BC₃²²⁺ as a kite: a two-sided bound from Temple's inequality, with the next level bounded by Sturmians

An electron moves around these fixed nuclei, with positions (x, y, z) in bohr:
  1: charge 5 at (0.164, 0, 0)
  2: charge 6 at (−0.088, 0, 0)
  3: charge 6 at (−0.004, 0.084, 0)
  4: charge 6 at (−0.004, −0.084, 0)
E is the ground-state energy. In atomic units, without the constant repulsion between the nuclei, H = −∇²/2 + V, where V is the sum over the nuclei of −(charge)/(distance from the nucleus). Write Δ for ∇².
A variational calculation with many Gaussians gives E ≈ −126.50 (computed). It guides the search, but the proof does not rely on it. The task is to bound E from both sides, without a basis set. Proved bounds are rounded outwards at each step, and the window comes from the printed bounds.

Let E₁ be the next level among states that are even in y and z, as the lowest one is. On these states (H − E)(H − E₁) ≥ 0, as no level lies between. For a trial state with mean ⟨H⟩ < E₁ and variance σ² = ⟨H²⟩ − ⟨H⟩², that gives
  ⟨H⟩ − σ²/(E₁ − ⟨H⟩) ≤ E ≤ ⟨H⟩ (Temple's inequality).
E₁ may be replaced by a proved lower bound that is still above ⟨H⟩, but not by a variational estimate, which is too high. So first bound E₁ from below.

Let T = (k² − ∇²)/2. By the Birman–Schwinger principle, H has as many levels below −k²/2 as −kT⁻¹V has eigenvalues above k. For one nucleus of charge Z, that operator's eigenvalues are Z/n, and its eigenfunctions are the Sturmians of shell n, which are hydrogen-like orbitals that all have the exponent k. Keep the shells n ≤ N on each nucleus, and raise its other eigenvalues to Z/(N + 1). In the inner product ⟨f|T|g⟩, that gives
  −kT⁻¹V ≤ C + F,
where the number C is the sum of Z/(N + 1) over the nuclei, and F is the sum of Z(1/n − 1/(N + 1)) times the projection on each shell that is kept. F has finite rank, so its eigenvalues are those of a small matrix of the Sturmians' overlaps. These are polynomials times exponentials, such as (1 + kR) exp(−kR) for two 1s Sturmians a distance R apart. If C plus F's second largest eigenvalue on these states is at most k, then E₁ ≥ −k²/2. Each step tries one more shell on each group of nuclei, up to N = 3, and keeps the best if it gains enough. Here are the smallest such k, rounded up, as shells are added, where N is listed for the groups of nuclei {1}, {2} and {3, 4}:
  N | size of the matrix | C | k | F's two largest eigenvalues | −k²/2, rounded down
  1, 1, 1 | 3 | 11.500 | 13.8 | 6.032, 2.299 | −95.22
  2, 1, 1 | 5 | 10.667 | 13.7 | 6.539, 2.987 | −93.85
  1, 2, 1 | 5 | 10.500 | 13.3 | 7.108, 2.721 | −88.45
  1, 1, 2 | 6 | 9.500 | 12.8 | 8.140, 3.288 | −81.92 (kept)
  2, 1, 2 | 8 | 8.667 | 12.6 | 8.765, 3.836 | −79.38
  1, 2, 2 | 8 | 8.500 | 12.4 | 9.235, 3.856 | −76.88 (kept)
  1, 1, 3 | 12 | 8.500 | 12.7 | 9.129, 4.171 | −80.65
  2, 2, 2 | 10 | 7.667 | 12 | 9.963, 4.315 | −72.00 (kept)
  1, 3, 2 | 12 | 8.000 | 12.4 | 9.722, 4.309 | −76.88
  1, 2, 3 | 14 | 7.500 | 12.3 | 10.232, 4.750 | −75.65
One more step, not shown, raises the bound by less than 5% of its distance from the computed E, so it is not kept. At k = 12, the condition was verified in interval arithmetic, which proves E₁ ≥ −72.

Terms that are alike share a coefficient, and are written as sums:
  Σ is over all the nuclei
  Σ_B is over nucleus 2
  Σ_C is over nuclei 3 and 4
  Σ_K is over the pairs (2, 3) and (2, 4), 0.12 apart
  Σ_L is over the pair (3, 4), 0.17 apart
  Σ_M is over the pairs (1, 3) and (1, 4), 0.19 apart
  Σ_N is over the pair (1, 2), 0.25 apart
  Σ_T is over the triple (2, 3, 4)
Inside a sum, a, b and d are the electron's distances from the first, second and third nucleus. So |∇a| = 1 and Δa = 2/a, and c = ∇a·∇b is the cosine of the angle between the directions to the two nuclei. Also r² = x² + y² + z².

Now take ψ = P, with P a combination of Slater-like functions, so that Hψ = VP − ΔP/2. The variance is the mean square of Hψ/ψ − ⟨H⟩, the deviation of the local energy. The tables of regions show where that is large, but do not steer the search. Each round scans a fixed list of functions, with exponents and constants sized from the variational calculation, skipping any that are nearly combinations of those in use. Of the candidates that do not raise ⟨H⟩ too far, it keeps the one that gives the least σ². The others shown are sampled afterwards, favouring a low σ² or ⟨H⟩ but leaving out near-ties with the one kept. These rounds are only computed, and the last state is then treated rigorously.

Using the computed E, draw an exponent at random near 0.9√(−2E), and round it. Start with equal orbitals on all the nuclei, P = Σ(exp(−15a)).
Then ⟨H⟩ ≈ −120 and σ² ≈ 5400. Temple's correction is about 5400/48 ≈ 110.

Round 1. The variance comes from these regions:
  region | probability | share of σ² | mean deviation there
  within 0.05 of nucleus 1 | 3% | 39% | 180
  within 0.05 of nucleus 2 | 5% | 14% | 49
  within 0.05 of nucleus 3 or 4 | 10% | 34% | 60
  in between | 78% | 13% | −18
  over 0.2 from every nucleus | 4% | under 0.5% | −13
Some of the candidates have these Laplacians:
  f = Σ_M(exp(−15b)/(0.1 + a)), Δf = Σ_M((−30/(b(0.1 + a)) + 225/(0.1 + a) − 2/(a(0.1 + a)²) + 30c/(0.1 + a)² + 2/(0.1 + a)³) exp(−15b)).
  f = exp(−15√(0.02 + r²)), Δf = (225r²/(0.02 + r²) + 15r²/((0.02 + r²)√(0.02 + r²)) − 45/√(0.02 + r²)) exp(−15√(0.02 + r²)).
  f = Σ_M(exp(−15a)/(0.3 + b)), Δf = Σ_M((−30/(a(0.3 + b)) + 225/(0.3 + b) − 2/(b(0.3 + b)²) + 30c/(0.3 + b)² + 2/(0.3 + b)³) exp(−15a)).
With the coefficients that minimize σ² for each of the 90 candidates, the results include:
  function | its coefficient | ⟨H⟩ | σ²
  Σ_T((a + b + d) exp(−5a − 5b − 5d)) | 19 | −122.81 | 648
  Σ_M(exp(−15b)/(0.1 + a)) | no gain (meaning under about 1%)
  exp(−15√(0.02 + r²)) | 15 | −125.66 | 264
  Σ_M(exp(−15a)/(0.3 + b)) | −0.14 | −122.39 | 4570
Keep exp(−15√(0.02 + r²)). Rounded, P = Σ(exp(−15a)) + 15 exp(−15√(0.02 + r²)).
Then ⟨H⟩ ≈ −125.6 and σ² ≈ 260. Temple's correction is about 260/54 ≈ 4.8.

Round 2. The variance comes from these regions:
  region | probability | share of σ² | mean deviation there
  within 0.05 of nucleus 1 | 1% | 47% | 50
  within 0.05 of nucleus 2 | 4% | 15% | −30
  within 0.05 of nucleus 3 or 4 | 8% | 15% | −19
  in between | 82% | 23% | 2
  over 0.2 from every nucleus | 5% | under 0.5% | 3.8
Some of the candidates have these Laplacians:
  f = Σ_M(exp(−7.5a − 7.5b)), Δf = Σ_M((−15/a − 15/b + 112.5(1 + c)) exp(−7.5a − 7.5b)).
  f = Σ_M((a − b) exp(−15a)), Δf = Σ_M((2/a − 2/b − 60 + 30b/a + 225a − 225b + 30c) exp(−15a)).
  f = Σ_K(exp(−7.5a − 7.5b)), Δf = Σ_K((−15/a − 15/b + 112.5(1 + c)) exp(−7.5a − 7.5b)).
  f = Σ_M((a + b) exp(−7.5a − 7.5b)), Δf = Σ_M((2/a − 15(a + b)/a + 2/b − 15(a + b)/b − 30(1 + c) + 112.5(1 + c)(a + b)) exp(−7.5a − 7.5b)).
With the coefficients that minimize σ² for each of the 89 candidates, the results include:
  function | its coefficient | ⟨H⟩ | σ²
  Σ_M(exp(−7.5a − 7.5b)) | −0.83 | −126.08 | 232
  Σ_M((a − b) exp(−15a)) | 1.2 | −126.09 | 91.0
  Σ_K(exp(−7.5a − 7.5b)) | 2.9 | −126.34 | 74.7
  Σ_M((a + b) exp(−7.5a − 7.5b)) | no gain
Keep Σ_K(exp(−7.5a − 7.5b)). Rounded, P = Σ(exp(−15a)) + 16 exp(−15√(0.02 + r²)) + 3 Σ_K(exp(−7.5a − 7.5b)).
Then ⟨H⟩ ≈ −126.3 and σ² ≈ 75. Temple's correction is about 75/54 ≈ 1.4.

Round 3. The variance comes from these regions:
  region | probability | share of σ² | mean deviation there
  within 0.05 of nucleus 1 | 1% | 34% | 19
  within 0.05 of nucleus 2 | 6% | 12% | 8
  within 0.05 of nucleus 3 or 4 | 8% | 26% | −12
  in between | 80% | 28% | within ±0.5
  over 0.2 from every nucleus | 5% | under 0.5% | 1.5
Some of the candidates have these Laplacians:
  f = Σ_L(b² exp(−15a) + a² exp(−15b)), Δf = Σ_L((6 − 30b²/a + 225b² − 60bc) exp(−15a) + (6 − 30a²/b + 225a² − 60ac) exp(−15b)).
  f = Σ_M(exp(−7.5a − 15b)), Δf = Σ_M((−15/a − 30/b + 281.25 + 225c) exp(−7.5a − 15b)).
  f = Σ_L(exp(−20a − 20b)), Δf = Σ_L((−40/a − 40/b + 800 + 800c) exp(−20a − 20b)).
With the coefficients that minimize σ² for each of the 88 candidates, the results include:
  function | its coefficient | ⟨H⟩ | σ²
  Σ_L(b² exp(−15a) + a² exp(−15b)) | 9.5 | −126.30 | 54.2
  Σ_M(exp(−7.5a − 15b)) | 3.0 | −126.40 | 25.0
  Σ_L(exp(−20a − 20b)) | 3.4 | −126.35 | 65.6
  Σ_M((a + b) exp(−7.5a − 7.5b)) | 1.7 | −126.35 | 71.6
  Σ_M((a − b) exp(−15a)) | 1.1 | −126.45 | 23.3
Keep Σ_M((a − b) exp(−15a)). Rounded, P = Σ(exp(−15a)) + 12 exp(−15√(0.02 + r²)) + 1.4 Σ_K(exp(−7.5a − 7.5b)) + 1.1 Σ_M((a − b) exp(−15a)).
Then ⟨H⟩ ≈ −126.46 and σ² ≈ 24. Temple's correction is about 24/54 ≈ 0.44.

Round 4. The variance comes from these regions:
  region | probability | share of σ² | mean deviation there
  within 0.05 of nucleus 1 | 1% | 1% | −4
  within 0.05 of nucleus 2 | 5% | 38% | 3
  within 0.05 of nucleus 3 or 4 | 8% | 27% | −6
  in between | 81% | 33% | 0.4
  over 0.2 from every nucleus | 5% | 1% | 2.1
Some of the candidates have these Laplacians:
  f = Σ_M((b − a) exp(−15b)), Δf = Σ_M((−2/a + 2/b − 60 + 30a/b − 225a + 225b + 30c) exp(−15b)).
  f = Σ_C(exp(−40a)), Δf = Σ_C((1600 − 80/a) exp(−40a)).
  f = Σ_K((a − b)² exp(−7.5a − 7.5b)), Δf = Σ_K((4(a − b)/a − 15(a − b)²/a − 4(a − b)/b − 15(a − b)²/b + 4(1 − c) + 112.5(1 + c)(a − b)²) exp(−7.5a − 7.5b)).
  f = x exp(−20√(0.02 + r²)), Δf = (400r²x/(0.02 + r²) + 20r²x/((0.02 + r²)√(0.02 + r²)) − 100x/√(0.02 + r²)) exp(−20√(0.02 + r²)).
  f = Σ_K(exp(−15a)/(0.3 + b)), Δf = Σ_K((−30/(a(0.3 + b)) + 225/(0.3 + b) − 2/(b(0.3 + b)²) + 30c/(0.3 + b)² + 2/(0.3 + b)³) exp(−15a)).
With the coefficients that minimize σ² for each of the 87 candidates, the results include:
  function | its coefficient | ⟨H⟩ | σ²
  Σ_M((b − a) exp(−15b)) | −0.38 | −126.444 | 21.5
  Σ_M(exp(−7.5a − 7.5b)) | 0.77 | −126.467 | 16.8
  Σ_C(exp(−40a)) | no gain
  Σ_K((a − b)² exp(−7.5a − 7.5b)) | −14 | −126.473 | 12.1
  x exp(−20√(0.02 + r²)) | −11 | −126.440 | 22.6
  Σ_K(exp(−15a)/(0.3 + b)) | −0.060 | −126.453 | 13.8
Keep Σ_K((a − b)² exp(−7.5a − 7.5b)). Rounded, P = Σ(exp(−15a)) + 9 exp(−15√(0.02 + r²)) + 1.1 Σ_K(exp(−7.5a − 7.5b)) + 1.3 Σ_M((a − b) exp(−15a)) − 14 Σ_K((a − b)² exp(−7.5a − 7.5b)).
Then ⟨H⟩ ≈ −126.47 and σ² ≈ 12. Temple's correction is about 12/54 ≈ 0.22.

Round 5. The variance comes from these regions:
  region | probability | share of σ² | mean deviation there
  within 0.05 of nucleus 1 | 1% | 2% | −2
  within 0.05 of nucleus 2 | 5% | 7% | −1.4
  within 0.05 of nucleus 3 or 4 | 8% | 44% | −3
  in between | 81% | 46% | 0.4
  over 0.2 from every nucleus | 5% | 1% | 1.5
Some of the candidates have these Laplacians:
  f = x exp(−15√(0.05 + r²))/(0.05 + r²), Δf = (−75x/((0.05 + r²)√(0.05 + r²)) − 10x/(0.05 + r²)² + 225r²x/(0.05 + r²)² + 75r²x/((0.05 + r²)²√(0.05 + r²)) + 8r²x/(0.05 + r²)³) exp(−15√(0.05 + r²)).
  f = Σ_C(a exp(−20a)), Δf = Σ_C((2/a − 80 + 400a) exp(−20a)).
  f = Σ_M((b² − a²) exp(−40b)), Δf = Σ_M((80a²/b − 240b − 1600a² + 160ac + 1600b²) exp(−40b)).
  f = x² exp(−20√(0.02 + r²)), Δf = (2 + 400r²x²/(0.02 + r²) + 20r²x²/((0.02 + r²)√(0.02 + r²)) − 140x²/√(0.02 + r²)) exp(−20√(0.02 + r²)).
  f = Σ_N((b² − a²) exp(−20b)), Δf = Σ_N((40a²/b − 120b − 400a² + 80ac + 400b²) exp(−20b)).
With the coefficients that minimize σ² for each of the 86 candidates, the results include:
  function | its coefficient | ⟨H⟩ | σ²
  x exp(−15√(0.05 + r²))/(0.05 + r²) | 0.28 | −126.475 | 12.0
  Σ_C(a exp(−20a)) | 1.5 | −126.482 | 8.28
  Σ_M((b² − a²) exp(−40b)) | 1.6 | −126.486 | 6.58
  x² exp(−20√(0.02 + r²)) | 49 | −126.474 | 11.4
  Σ_N((b² − a²) exp(−20b)) | −0.67 | −126.475 | 11.9
Keep Σ_M((b² − a²) exp(−40b)). Rounded, P = Σ(exp(−15a)) + 6.9 exp(−15√(0.02 + r²)) + 0.8 Σ_K(exp(−7.5a − 7.5b)) + 1.4 Σ_M((a − b) exp(−15a)) − 17 Σ_K((a − b)² exp(−7.5a − 7.5b)) + 1.6 Σ_M((b² − a²) exp(−40b)).
Then ⟨H⟩ ≈ −126.49 and σ² ≈ 6.7. Temple's correction is about 6.7/54 ≈ 0.12.

Round 6. The variance comes from these regions:
  region | probability | share of σ² | mean deviation there
  within 0.05 of nucleus 1 | 1% | 13% | 5
  within 0.05 of nucleus 2 | 5% | 19% | −1
  within 0.05 of nucleus 3 or 4 | 8% | 18% | −1.5
  in between | 81% | 49% | 0.1
  over 0.2 from every nucleus | 5% | 1% | 1.0
Some of the candidates have these Laplacians:
  f = Σ_L((a − b) exp(−15a) + (b − a) exp(−15b)), Δf = Σ_L((2/a − 2/b − 60 + 30b/a + 225a − 225b + 30c) exp(−15a) + (−2/a + 2/b − 60 + 30a/b − 225a + 225b + 30c) exp(−15b)).
  f = Σ_K(a² exp(−15b)), Δf = Σ_K((6 − 30a²/b + 225a² − 60ac) exp(−15b)).
  f = Σ_B(exp(−15a)/(0.1 + a)), Δf = Σ_B((−30/(a(0.1 + a)) + 225/(0.1 + a) − 2/(a(0.1 + a)²) + 30/(0.1 + a)² + 2/(0.1 + a)³) exp(−15a)).
  f = Σ_B(exp(−20a)), Δf = Σ_B((400 − 40/a) exp(−20a)).
With the coefficients that minimize σ² for each of the 85 candidates, the results include:
  function | its coefficient | ⟨H⟩ | σ²
  Σ_L((a − b) exp(−15a) + (b − a) exp(−15b)) | −0.15 | −126.485 | 6.44
  Σ_M((b − a) exp(−15b)) | no gain
  Σ_K(a² exp(−15b)) | 0.64 | −126.484 | 6.46
  Σ_B(exp(−15a)/(0.1 + a)) | −0.015 | −126.486 | 3.83
  x exp(−15√(0.05 + r²))/(0.05 + r²) | no gain
  Σ_B(exp(−20a)) | −0.18 | −126.483 | 4.46
Keep Σ_B(exp(−15a)/(0.1 + a)). Rounded, P = Σ(exp(−15a)) + 7.6 exp(−15√(0.02 + r²)) + 1.1 Σ_K(exp(−7.5a − 7.5b)) + 1.33 Σ_M((a − b) exp(−15a)) − 7 Σ_K((a − b)² exp(−7.5a − 7.5b)) + 2.2 Σ_M((b² − a²) exp(−40b)) − 0.015 Σ_B(exp(−15a)/(0.1 + a)).
Then ⟨H⟩ ≈ −126.485 and σ² ≈ 3.9. Temple's correction is about 3.9/54 ≈ 0.072.
One more round still finds a gain, but only six rounds were planned, so stop here.

For the last state kept, integration with interval arithmetic on boxes, with separate bounds at the nuclei and far away, gives −126.4913 ≤ ⟨H⟩ ≤ −126.4793 and σ² ≤ 3.94. Temple's correction is at most 3.94/54.4 ≤ 0.0725, which proves −126.5638 ≤ E ≤ −126.4793, a window of 0.085.